Making a bootstrap see the offset charge of a circuit of four Josephson junctions on three islands

Superconducting islands 1, 2 and 3 and the ground, 0, are joined by the junctions 1–0 (two pairs at a time), 2–0, 2–3 (flux phase π) and 3–0 (area 0.5, two pairs at a time). A junction of the default area, 1, has capacitance C and Josephson energy 2, in units of e²/2C. A further capacitance 0.5C joins each of 1–2 and 2–3. H = 4(n − g)ᵀc⁻¹(n − g) + V, where c is the capacitance matrix in units of C, nⱼ = −i ∂/∂φⱼ counts Cooper pairs, with no cut-off, the offset charges are g = (0.2, 0, 0.5), and
  V = −2 cos φ₂ − 2 cos 2φ₁ + 2 cos(φ₂ − φ₃) − cos 2φ₃.
Bound the ground energy E₀.

Bounds, including those on the charging energy, ε and the shift, are rounded outwards (lower ones down, upper ones up). Gaps and percentages come from the printed numbers.

Here c = [1.5, −0.5, 0; −0.5, 3, −1.5; 0, −1.5, 2], so the charging energy at g = 0 is (120n₁² + 64n₁n₂ + 48n₁n₃ + 96n₂² + 144n₂n₃ + 136n₃²)/41. With the offsets it is (600n₁² + 320n₁n₂ + 240n₁n₃ + 480n₂² + 720n₂n₃ + 680n₃² − 360n₁ − 424n₂ − 728n₃ + 218)/205. With uⱼ = exp(iφⱼ), n − g has the same commutators as n, so squares alone can't prove more than the ground energy at g = 0. But charges are integers, which makes each of these products P nonnegative:
  n₁(n₁ − 1), n₂(n₂ − 1), n₃(n₃ − 1), (n₁ + n₂)(n₁ + n₂ − 1), (n₁ + n₃)(n₁ + n₃ − 1), (n₂ + n₃)(n₂ + n₃ − 1), (n₁ − n₃)(n₁ − n₃ + 1), (n₁ − n₂)(n₁ − n₂ − 1), (n₂ − n₃)(n₂ − n₃ + 1), (n₁ + n₂ + n₃)(n₁ + n₂ + n₃ − 1)

Subtracting
  0.3n₁(n₁ − 1) + 0.2n₃(n₃ − 1) + 0.3(n₂ + n₃)(n₂ + n₃ − 1)
leaves the charging energy (1077n₁² + 640n₁n₂ + 480n₁n₃ + 837n₂² + 1194n₂n₃ + 1155n₃² − 597n₁ − 725n₂ − 1251n₃ + 436)/410, which is at least 0.1695 for all real n. Its offset can only raise the energy, so E₀ ≥ 0.1695 + min ε, where ε is the local energy of any exp F under (1077n₁² + 640n₁n₂ + 480n₁n₃ + 837n₂² + 1194n₂n₃ + 1155n₃²)/410 + V. Take
  F = 0.47 cos φ₂ + 0.16 cos 2φ₁ − 0.57 cos(φ₂ − φ₃) + 0.09 cos 2φ₃
  ∂₁F = −0.32 sin 2φ₁
  ∂₂F = −0.47 sin φ₂ + 0.57 sin(φ₂ − φ₃)
  ∂₃F = −0.57 sin(φ₂ − φ₃) − 0.18 sin 2φ₃
  ε = (−5918703 − 8532200 cos φ₂ + 1285920 cos φ₃ − 2614400 cos 2φ₁ + 1848933 cos 2φ₂ + 1145016 cos(φ₂ + φ₃) + 7302800 cos(φ₂ − φ₃) + 116000 cos 2φ₃ + 962560 cos(2φ₁ + φ₂) − 962560 cos(2φ₁ − φ₂) − 1285920 cos(2φ₂ − φ₃) + 1010124 cos(φ₂ + 2φ₃) − 1010124 cos(φ₂ − 2φ₃) + 1102848 cos 4φ₁ − 291840 cos(2φ₁ + φ₂ − φ₃) + 276480 cos(2φ₁ + 2φ₃) − 276480 cos(2φ₁ − 2φ₃) + 291840 cos(2φ₁ − φ₂ + φ₃) + 2592702 cos(2φ₂ − 2φ₃) − 1145016 cos(φ₂ − 3φ₃) + 374220 cos 4φ₃)/8200000
A sum of squares proves ε ≥ −2.8, so E₀ ≥ −2.6305. On the charge states (0, −1, 1), (0, −1, 2), (0, 0, 0), (0, 0, 1), (0, 1, 0), (0, 1, 1),
  H = [354/205, 0, 1, −1, 0, 0; 0, 946/205, 0, 1, 0, 0; 1, 0, 218/205, 0, −1, 0; −1, 1, 0, 34/41, 1, −1; 0, 0, −1, 1, 274/205, 0; 0, 0, 0, −1, 0, 946/205],
and the vector (0.64, −0.18, −0.7, 1, −0.75, 0.18) gives E₀ ≤ −0.92.

Level L imposes ⟨O†O⟩ ≥ 0 on products of up to L of V's exponentials, or up to L − 1 and one charge, and ⟨O†PO⟩ ≥ 0 on products of up to L − 1. The duals are checked exactly. The gap is the distance to the best upper bound, relative to the shift E₀(g) − E₀(0) ≈ 0.229.

L | free moments | lower bound without P | with P | gap | seconds
1 | 41 | −2.45 | −2.42 | 4.3 | 0.04
2 | 437 | −1.6940 | −1.4915 | 0.22 | 16

A trial state with all |nⱼ| ≤ 9 gives E₀ ≤ −1.442. At g = 0, the last bound without P and a similar trial state put E₀(0) in [−1.6940, −1.6715], so the shift lies in [0.180, 0.252]. At level 2 the heaviest term with P is about 0.94 O†PO, with P = n₁(n₁ − 1) and O ≈ 1 + 0.1u₂⁻¹ − 0.1u₁² − 0.1u₁⁻², rounded to tenths and without any smaller terms.

kept at level 2 (selected cases) | lower bound | part of the full gain
no P | −1.6940 | 0%
only ⟨P⟩ ≥ 0 | −1.6591 | 17.2%
only single islands' P | −1.5419 | 75.1%
only P = n₁(n₁ − 1) | −1.5982 | 47.3%
only P = n₂(n₂ − 1) | −1.6940 | 0%
only P = n₃(n₃ − 1) | −1.6377 | 27.8%
only P = (n₁ + n₂)(n₁ + n₂ − 1) | −1.6939 | 0.05%
only P = (n₁ + n₃)(n₁ + n₃ − 1) | −1.6768 | 8.5%
only P = (n₂ + n₃)(n₂ + n₃ − 1) | −1.6282 | 32.5%
only P = (n₁ + n₂ + n₃)(n₁ + n₂ + n₃ − 1) | −1.6668 | 13.4%
everything | −1.4915 | 100%

The last optimum without P has ⟨n⟩ = g, and its least ⟨P⟩ is ⟨n₁(n₁ − 1)⟩ = −0.10, which no integer charge allows.

As the first offset varies:

g₁ | E₀, from level 2 and a trial state
0 | [−1.584, −1.540]
0.1 | [−1.562, −1.515]
0.3 | [−1.380, −1.321]
0.4 | [−1.246, −1.152]